Which orbitals need the T2′ condition

Example 1: difluorosilylene with its F1–Si–F3 angle at 85°, in 6-31G

Difluorosilylene (F₂Si, SMILES F[Si]F, with its heavy atoms numbered from the left), with its F1–Si–F3 angle set to 85°. Its nuclei are fixed at these points, in Å:
F1 0 −1.092 0.521
Si 0 0 −0.67
F3 0 1.092 0.521
We keep 18 electrons in 24 localized RHF/6-31G orbitals, and freeze 14 core electrons. Filled in Hartree–Fock: 1 = sp(F1), 2 = p(F1), 3 = px(F1), 4 = σ(F1–Si), 5 = s(Si), 6 = σ(Si–F3), 7 = sp(F3), 8 = p(F3), 9 = px(F3). Empty: 10 = px(Si), 11 = py(Si), 12 = sp(Si). Outer (empty, and beyond the valence shells): 13–16 = s, px, py, pz on F1; 17–20 = s, px, py, pz on Si; 21–24 = s, px, py, pz on F3.

H is the Hamiltonian in these orbitals, defined by its integrals rounded to doubles, and E₀ is its lowest singlet energy, in this finite basis and not the continuum. Energies are in millihartree, measured from the Hartree–Fock energy, rounded to −487.77816 hartree. Hartree–Fock means the solution that our iterations reach, which need not be the lowest. Bounds are proved, rounding errors included, and other numbers are only computed. The bounds are rounded outwards, and the windows between them come from the printed numbers, as do percentages. A solve can stop short of its optimum, usually by under 0.1 millihartree, so two solves of the same program can differ slightly.

A lower bound L comes from a semidefinite program that writes H − L as a sum of squares, plus terms that vanish at this electron number and spin. The P, Q and G conditions supply the squares O†O in which O is a sum of terms a_p a_q (P), of terms a†_p a†_q (Q), or of terms a†_p a_q and a constant (G). The T2′ condition supplies (C + u)†(C + u) + (C + v)(C + v)†, whose three-body parts cancel. Here C is a sum of cubic terms a†_p a_q a_r, and u and v are sums of single annihilators. We use the doublet part of T2′, in which C has spin ½ and is a sum of terms E_pq a_r, where E_pq = a†_p↑ a_q↑ + a†_p↓ a_q↓. The dual program minimizes the energy over one- and two-electron density matrices that give the vanishing terms a zero mean and no allowed square a negative one. No real state need have these relaxed density matrices. A square's mean is a quadratic form in its coefficients, so each condition says that this form's matrix has no negative eigenvalue. To write it, we normal-order the terms with respect to Hartree–Fock, and count distinct products of spin-orbital operators as orthonormal.

An upper bound comes from a trial state, for which we try two or more choices of orbitals and starting point, suggested by a rough solve with T2′, and keep the most promising. Apart from the bound, we compute the state's second-order perturbation correction, from a random sample of its terms if there are too many to sum.

A selected-CI trial state of about 2 million determinants in localized orbitals gives E₀ ≤ −299.3, and second-order perturbation theory would lower its energy by 1.5. P, Q and G give E₀ ≥ −354.2, so the window between the bounds is 54.9 wide.

The whole T2′ matrix has rows for 24³ = 13824 index triples pqr. It gives E₀ ≥ −302.7, a window of 3.4. To see which orbitals it needs, we now allow only the triples with all three indices in a set A, and let u and v range over all orbitals. Each round tries adding each group of orbitals to A, and keeps the change that gains most. Where two tries are the same up to symmetry, we may solve just one. We stop once we have 94% of the whole matrix's gain or 70% of its triples, or when only one group is left. A group's change in occupation is the sum of |occupation − Hartree–Fock occupation| over its orbitals.
group | orbitals | change in occupation in the trial state | in the relaxed density matrices of P, Q and G
filled(F1) | 1–3 | 0.061 | 0.095
σ(F1–Si) | 4 | 0.019 | 0.026
s(Si) | 5 | 0.059 | 0.080
σ(Si–F3) | 6 | 0.019 | 0.026
filled(F3) | 7–9 | 0.061 | 0.095
empty(Si) | 10–12 | 0.114 | 0.186
outer s | 13, 17, 21 | 0.021 | 0.032
outer p | 14–16, 18–20, 22–24 | 0.086 | 0.105

Before trying a change, we find the lowest and the fifth-lowest eigenvalue of the enlarged T2′ matrix at the present relaxed density matrices, in thousandths. A negative eigenvalue is a violation, and any above −0.05 is shown as 0. We also find the excess pair energy: how much lower the relaxed density matrices put the mean of H's double excitations ij → ab, from occupied to empty orbitals, than the trial state does. It counts the excitations whose four indices would contain an allowed triple for the first time. We leave it out where it is negligible for every change, and altogether if the relaxed one-electron density matrix, with either none or all of the triples, is far from the trial state's.

We start with empty(Si) and outer p, where the trial state changes the occupations most. That allows 12³ = 1728 triples and gives E₀ ≥ −354.2, a window of 54.9.

Round 1, with A = {10–12, 14–16, 18–20, 22–24}.
change | new triples | lowest eigenvalue | fifth | excess pair energy
filled(F1) | 1647 | −3.7 | −2.7 | 19.9
σ(F1–Si) | 469 | −0.7 | 0 | 8.3
s(Si) | 469 | −11.0 | −1.7 | 7.9
σ(Si–F3) | 469 | −0.7 | 0 | 8.3
filled(F3) | 1647 | −3.7 | −2.7 | 19.9
outer s | 1647 | −1.3 | −0.7 | 0.0
Gains (here and below, from the unrounded bounds), largest first: filled(F1) 1.4, filled(F3) 1.4, s(Si) 1.3, outer s 0.16, σ(F1–Si) 0.01, σ(Si–F3) 0.01.
We add filled(F1), which allows 15³ = 3375 triples and gives E₀ ≥ −352.9, a window of 53.6.

Round 2, with A = {1–3, 10–12, 14–16, 18–20, 22–24}.
change | new triples | lowest eigenvalue | fifth | excess pair energy
σ(F1–Si) | 721 | −4.0 | −2.0 | 5.4
s(Si) | 721 | −15.1 | −5.3 | 7.3
σ(Si–F3) | 721 | −2.0 | −0.7 | 8.0
filled(F3) | 2457 | −5.3 | −3.6 | 19.2
outer s | 2457 | −4.1 | −2.7 | 2.9
Gains, largest first: outer s 6.5, σ(F1–Si) 3.5, filled(F3) 3.4, s(Si) 3.0, σ(Si–F3) 0.42.
We add outer s, which allows 18³ = 5832 triples and gives E₀ ≥ −346.3, a window of 47.0.

Round 3, with A = {1–3, 10–24}.
change | new triples | lowest eigenvalue | fifth | excess pair energy
σ(F1–Si) | 1027 | −6.2 | −2.9 | 4.9
s(Si) | 1027 | −18.1 | −6.5 | 7.6
σ(Si–F3) | 1027 | −3.2 | −1.1 | 8.2
filled(F3) | 3429 | −6.9 | −4.7 | 20.1
Gains, largest first: filled(F3) 11.2, σ(F1–Si) 9.5, s(Si) 7.0, σ(Si–F3) 1.7.
We add filled(F3), which allows 21³ = 9261 triples and gives E₀ ≥ −335.2, a window of 35.9.

Round 4, with A = {1–3, 7–24}.
change | new triples | lowest eigenvalue | fifth | excess pair energy
σ(F1–Si) | 1387 | −5.2 | −2.3 | 4.5
s(Si) | 1387 | −17.8 | −7.9 | 5.3
σ(Si–F3) | 1387 | −5.2 | −2.3 | 4.5
Gains, largest first: σ(F1–Si) 10.9, σ(Si–F3) 10.9, s(Si) 9.6.
We add σ(F1–Si), which allows 22³ = 10648 triples and gives E₀ ≥ −324.3, a window of 25.0.

So 77% of the triples gain 29.9 of the possible 51.5, or 58%.

Example 2: NF at 1.75 Å (singlet), in 6-31G

The definitions and methods carry over from above, with every symbol now referring to this example.

NF, with its nuclei 1.75 Å apart along z. We keep 12 electrons in 16 localized RHF/6-31G orbitals, and freeze 4 core electrons. Filled in Hartree–Fock: 1 = s(N), 2 = px(N), 3 = σ(N–F), 4 = s(F), 5 = px(F), 6 = py(F). Empty: 7 = py(N), 8 = σ*(N–F). Outer (empty, and beyond the valence shells): 9–12 = s, px, py, pz on N; 13–16 = s, px, py, pz on F.

Energies are in millihartree, measured from the Hartree–Fock energy, rounded to −153.57016 hartree.

A selected-CI trial state of about 500,000 determinants in localized orbitals gives E₀ ≤ −270.4, and second-order perturbation theory would lower its energy by 0.05. P, Q and G give E₀ ≥ −326.5, so the window between the bounds is 56.1 wide.

The whole T2′ matrix has rows for 16³ = 4096 index triples pqr. It gives E₀ ≥ −275.3, a window of 4.9. To see which orbitals it needs, we now allow only the triples with at least one index in a set A, and let u and v range over all orbitals. Each round tries adding each group of orbitals to A, and keeps the change that gains most per new triple.
group | orbitals | change in occupation in the trial state | in the relaxed density matrices of P, Q and G
s(N) | 1 | 0.028 | 0.043
px(N) | 2 | 0.916 | 0.885
σ(N–F) | 3, 8 | 0.299 | 0.338
s(F) | 4 | 0.014 | 0.017
px(F) | 5 | 0.107 | 0.164
py(F) | 6 | 0.057 | 0.101
py(N) | 7 | 1.031 | 1.052
outer(N) | 9–12 | 0.034 | 0.052
outer(F) | 13–16 | 0.046 | 0.062

Round 1, with A empty.
change | new triples | lowest eigenvalue | fifth | excess pair energy
s(N) | 721 | −12.9 | −6.1 | 9.3
px(N) | 721 | −9.5 | −3.9 | −3.2
σ(N–F) | 1352 | −25.2 | −9.0 | 14.9
s(F) | 721 | −4.9 | −2.6 | 10.7
px(F) | 721 | −9.4 | −2.1 | 7.7
py(F) | 721 | −6.2 | −2.7 | 10.4
py(N) | 721 | −9.7 | −3.9 | −4.3
outer(N) | 2368 | −7.7 | −4.3 | 9.1
outer(F) | 2368 | −7.0 | −4.8 | 20.7
Gains (here and below, from the unrounded bounds), largest first: σ(N–F) 14.6, outer(F) 12.0, outer(N) 9.0, s(N) 6.5, px(N) 3.7, py(N) 3.7, px(F) 2.6, s(F) 2.4, py(F) 1.8.
We add σ(N–F), which allows 16³ − 14³ = 1352 triples and gives E₀ ≥ −311.9, a window of 41.5.

Round 2, with A = {3, 8}.
change | new triples | lowest eigenvalue | fifth | excess pair energy
s(N) | 547 | −12.8 | −4.5 | 5.2
px(N) | 547 | −7.7 | −3.8 | −6.5
s(F) | 547 | −4.6 | −2.7 | 6.9
px(F) | 547 | −6.5 | −2.4 | 4.8
py(F) | 547 | −5.5 | −2.7 | 5.5
py(N) | 547 | −7.7 | −3.7 | −7.0
outer(N) | 1744 | −8.7 | −4.0 | 4.7
outer(F) | 1744 | −5.9 | −4.0 | 11.0
Gains, largest first: outer(F) 15.4, outer(N) 11.8, s(N) 8.6, px(N) 6.1, py(N) 5.9, s(F) 5.6, px(F) 5.6, py(F) 5.0.
We add s(N), which allows 16³ − 13³ = 1899 triples and gives E₀ ≥ −303.2, a window of 32.8.

Round 3, with A = {1, 3, 8}.
change | new triples | lowest eigenvalue | fifth | excess pair energy
px(N) | 469 | −6.9 | −2.9 | −8.4
s(F) | 469 | −4.1 | −2.6 | 6.6
px(F) | 469 | −5.9 | −1.7 | 4.5
py(F) | 469 | −4.7 | −1.7 | 4.7
py(N) | 469 | −7.1 | −2.7 | −8.2
outer(N) | 1468 | −6.2 | −2.5 | 0.6
outer(F) | 1468 | −5.3 | −3.7 | 10.0
Gains, largest first: outer(F) 13.6, outer(N) 8.4, px(N) 6.3, py(N) 6.1, s(F) 5.2, px(F) 4.9, py(F) 4.4.
We add px(N), which allows 16³ − 12³ = 2368 triples and gives E₀ ≥ −296.9, a window of 26.5.

Round 4, with A = {1–3, 8}.
change | new triples | lowest eigenvalue | fifth | excess pair energy
s(F) | 397 | −3.3 | −2.5 | 6.4
px(F) | 397 | −5.8 | −1.6 | 4.3
py(F) | 397 | −5.3 | −2.2 | 4.4
py(N) | 397 | −6.8 | −3.5 | 0.1
outer(N) | 1216 | −3.9 | −1.7 | 0.5
outer(F) | 1216 | −5.1 | −3.4 | 9.5
Gains, largest first: outer(F) 14.0, py(N) 6.7, px(F) 5.3, py(F) 5.3, s(F) 5.2, outer(N) 5.2.
We add py(N), which allows 16³ − 11³ = 2765 triples and gives E₀ ≥ −290.3, a window of 19.9.

Round 5, with A = {1–3, 7, 8}.
change | new triples | lowest eigenvalue | fifth | excess pair energy
s(F) | 331 | −2.5 | −2.2 | 5.9
px(F) | 331 | −3.2 | −1.2 | 4.2
py(F) | 331 | −3.2 | −1.1 | 4.3
outer(N) | 988 | −0.9 | −0.7 | 0.5
outer(F) | 988 | −4.1 | −3.0 | 9.1
Gains, largest first: outer(F) 13.5, px(F) 4.5, py(F) 4.5, s(F) 4.4, outer(N) 1.9.
We add outer(F), which allows 16³ − 7³ = 3753 triples and gives E₀ ≥ −276.8, a window of 6.4.

So 92% of the triples gain 49.7 of the possible 51.2, or 97%.

Example 3: disilene with its Si2–H5 and Si2–H6 bonds stretched to 2.25 Å, in 6-31G

The definitions and methods carry over from above, with every symbol now referring to this example.

Disilene (H₄Si₂, SMILES [SiH2]=[SiH2], with its heavy atoms numbered from the left), with its Si2–H5 and Si2–H6 bonds stretched from 1.47 to 2.25 Å. Its nuclei are fixed at these points, in Å:
Si1 −1.119 0.089 0
Si2 1.069 −0.122 0
H3 −1.878 −0.412 1.154
H4 −1.878 −0.412 −1.154
H5 2.23 0.645 −1.768
H6 2.23 0.645 1.768
We keep 12 electrons in 24 localized RHF/6-31G orbitals, and freeze 20 core electrons. Filled in Hartree–Fock: 1 = σ(Si1–Si2), 2 = sp(Si1) − sp(Si2), 3 = σ(Si1–H3), 4 = σ(Si1–H4), 5 = σ(Si2–H5), 6 = σ(Si2–H6). Empty: 7 = σ*(Si1–Si2), 8 = π*(Si1–Si2), 9 = σ*(Si1–H3), 10 = σ*(Si1–H4), 11 = σ*(Si2–H5), 12 = σ*(Si2–H6). Outer (empty, and beyond the valence shells): 13–16 = s, px, py, pz on Si1; 17–20 = s, px, py, pz on Si2; 21 = s on H3; 22 = s on H4; 23 = s on H5; 24 = s on H6.

Energies are in millihartree, measured from the Hartree–Fock energy, rounded to −579.85105 hartree.

A selected-CI trial state of about 1 million determinants in localized orbitals gives E₀ ≤ −196.8, and second-order perturbation theory would lower its energy by 1.3. P, Q and G give E₀ ≥ −257.1, so the window between the bounds is 60.3 wide.

The whole T2′ matrix has rows for 24³ = 13824 index triples pqr. It gives E₀ ≥ −201.2, a window of 4.4. To see which orbitals it needs, we now allow only the triples with at least two indices in a set A, and let u and v range over all orbitals. Each round tries adding each group of orbitals to A, and also loosening the rule so that a triple needs one index fewer in A, and keeps the change that gains most per new triple.
group | orbitals | change in occupation in the trial state | in the relaxed density matrices of P, Q and G
σ(Si1–Si2) | 1, 7 | 0.077 | 0.131
mixed(2) | 2 | 0.164 | 0.226
Si1–H bonds | 3, 4, 9, 10 | 0.131 | 0.204
Si2–H bonds | 5, 6, 11, 12 | 0.588 | 0.701
π(Si1–Si2) | 8 | 0.168 | 0.209
outer s(Si1) | 13 | 0.004 | 0.008
outer p(Si1) | 14–16 | 0.012 | 0.022
outer s(Si2) | 17 | 0.005 | 0.008
outer p(Si2) | 18–20 | 0.012 | 0.021
outer(H) | 21–24 | 0.009 | 0.012

Round 1, with A empty.
change | new triples | lowest eigenvalue | fifth | excess pair energy
σ(Si1–Si2) | 272 | −6.1 | −1.8 | 13.2
mixed(2) | 70 | 0 | 0 | 4.2
Si1–H bonds | 1024 | −14.5 | −11.6 | 18.1
Si2–H bonds | 1024 | −31.9 | −25.4 | 16.6
π(Si1–Si2) | 70 | 0 | 0 | 3.4
outer s(Si1) | 70 | 0 | 0 | 0.3
outer p(Si1) | 594 | 0 | 0 | 1.0
outer s(Si2) | 70 | 0 | 0 | 0.2
outer p(Si2) | 594 | 0 | 0 | 1.0
outer(H) | 1024 | 0 | 0 | 1.1
Gains (here and below, from the unrounded bounds), largest first: Si2–H bonds 4.7, Si1–H bonds 4.3, σ(Si1–Si2) 0.13, mixed(2) 0.00, π(Si1–Si2) 0.00, outer s(Si1) 0.00, outer p(Si1) 0.00, outer s(Si2) 0.00, outer p(Si2) 0.00, outer(H) 0.00.
We add Si2–H bonds, which allows 4³ + 3·4²·20 = 1024 triples and gives E₀ ≥ −252.5, a window of 55.7.

Round 2, with A = {5, 6, 11, 12}.
change | new triples | lowest eigenvalue | fifth | excess pair energy
σ(Si1–Si2) | 1136 | −22.7 | −15.2 | 14.7
mixed(2) | 526 | −17.6 | −8.5 | 8.3
Si1–H bonds | 2560 | −22.6 | −18.1 | 21.1
π(Si1–Si2) | 526 | −18.9 | −8.6 | 7.9
outer s(Si1) | 526 | −1.6 | −0.8 | 0.7
outer p(Si1) | 1818 | −3.6 | −2.3 | 2.2
outer s(Si2) | 526 | −2.4 | −1.1 | 1.3
outer p(Si2) | 1818 | −5.6 | −2.6 | 2.9
outer(H) | 2560 | −2.1 | −1.0 | 1.0
looser rule | 4800 | −31.7 | −22.1 | 12.5
Gains, largest first: looser rule 16.3, Si1–H bonds 13.0, σ(Si1–Si2) 9.0, mixed(2) 4.4, π(Si1–Si2) 4.1, outer p(Si2) 2.2, outer p(Si1) 0.80, outer s(Si2) 0.72, outer(H) 0.61, outer s(Si1) 0.28.
We add mixed(2), which allows 5³ + 3·5²·19 = 1550 triples and gives E₀ ≥ −248.1, a window of 51.3.

Round 3, with A = {2, 5, 6, 11, 12}.
change | new triples | lowest eigenvalue | fifth | excess pair energy
σ(Si1–Si2) | 1292 | −22.1 | −14.1 | 16.0
Si1–H bonds | 2824 | −25.5 | −22.4 | 21.1
π(Si1–Si2) | 610 | −18.1 | −8.6 | 5.2
outer s(Si1) | 610 | −1.9 | −1.3 | 1.2
outer p(Si1) | 2034 | −4.1 | −3.0 | 3.0
outer s(Si2) | 610 | −2.7 | −1.2 | 0.9
outer p(Si2) | 2034 | −7.0 | −3.0 | 3.1
outer(H) | 2824 | −2.3 | −1.3 | 1.1
looser rule | 5415 | −29.7 | −22.0 | 14.3
Gains, largest first: looser rule 21.0, Si1–H bonds 19.3, σ(Si1–Si2) 13.9, π(Si1–Si2) 5.9, outer p(Si2) 3.4, outer p(Si1) 1.6, outer s(Si2) 1.3, outer(H) 0.98, outer s(Si1) 0.62.
We add σ(Si1–Si2), which allows 7³ + 3·7²·17 = 2842 triples and gives E₀ ≥ −234.2, a window of 37.4.

Round 4, with A = {1, 2, 5–7, 11, 12}.
change | new triples | lowest eigenvalue | fifth | excess pair energy
Si1–H bonds | 3208 | −23.7 | −19.0 | 14.7
π(Si1–Si2) | 742 | −10.7 | −6.5 | 2.3
outer s(Si1) | 742 | −1.9 | −1.3 | 1.0
outer p(Si1) | 2358 | −4.0 | −3.0 | 2.2
outer s(Si2) | 742 | −1.9 | −1.1 | 0.3
outer p(Si2) | 2358 | −3.7 | −2.1 | 0.8
outer(H) | 3208 | −1.9 | −1.3 | 0.9
looser rule | 6069 | −22.4 | −13.0 | 6.4
Gains, largest first: Si1–H bonds 23.8, looser rule 20.2, π(Si1–Si2) 6.0, outer p(Si2) 3.4, outer p(Si1) 3.3, outer(H) 1.5, outer s(Si2) 1.4, outer s(Si1) 1.3.
We add π(Si1–Si2), which allows 8³ + 3·8²·16 = 3584 triples and gives E₀ ≥ −228.2, a window of 31.4.

Round 5, with A = {1, 2, 5–8, 11, 12}.
change | new triples | lowest eigenvalue | fifth | excess pair energy
Si1–H bonds | 3328 | −21.6 | −16.2 | 12.2
outer s(Si1) | 790 | −1.8 | −1.3 | 0.8
outer p(Si1) | 2466 | −4.2 | −2.9 | 2.4
outer s(Si2) | 790 | −1.9 | −1.0 | 0.3
outer p(Si2) | 2466 | −2.8 | −1.9 | 0.8
outer(H) | 3328 | −1.8 | −1.3 | 0.9
looser rule | 6144 | −17.4 | −10.3 | 5.5
Gains, largest first: Si1–H bonds 22.1, looser rule 17.0, outer p(Si1) 3.7, outer p(Si2) 3.0, outer(H) 1.7, outer s(Si2) 1.5, outer s(Si1) 1.4.
We add Si1–H bonds, which allows 12³ + 3·12²·12 = 6912 triples and gives E₀ ≥ −206.1, a window of 9.3.

Round 6, with A = {1–12}.
change | new triples | lowest eigenvalue | fifth
outer s(Si1) | 862 | −1.2 | −0.4
outer p(Si1) | 2538 | −1.6 | −0.7
outer s(Si2) | 862 | −1.5 | −0.4
outer p(Si2) | 2538 | −1.9 | −0.7
outer(H) | 3328 | −1.3 | −0.5
looser rule | 5184 | −2.5 | −1.5
Gains, largest first: looser rule 4.7, outer p(Si1) 2.2, outer p(Si2) 1.8, outer(H) 1.7, outer s(Si1) 1.2, outer s(Si2) 1.1.
We add outer s(Si1), which allows 13³ + 3·13²·11 = 7774 triples and gives E₀ ≥ −204.9, a window of 8.1.

Round 7, with A = {1–13}.
change | new triples | lowest eigenvalue | fifth
outer p(Si1) | 2466 | −0.9 | −0.6
outer s(Si2) | 850 | −1.4 | −0.4
outer p(Si2) | 2466 | −1.7 | −0.7
outer(H) | 3208 | −1.1 | −0.4
looser rule | 4719 | −2.0 | −1.3
Gains, largest first: looser rule 3.5, outer p(Si2) 1.6, outer p(Si1) 1.5, outer(H) 1.5, outer s(Si2) 0.94.
We add outer s(Si2), which allows 14³ + 3·14²·10 = 8624 triples and gives E₀ ≥ −203.9, a window of 7.1.

So 62% of the triples gain 53.2 of the possible 55.9, or 95%.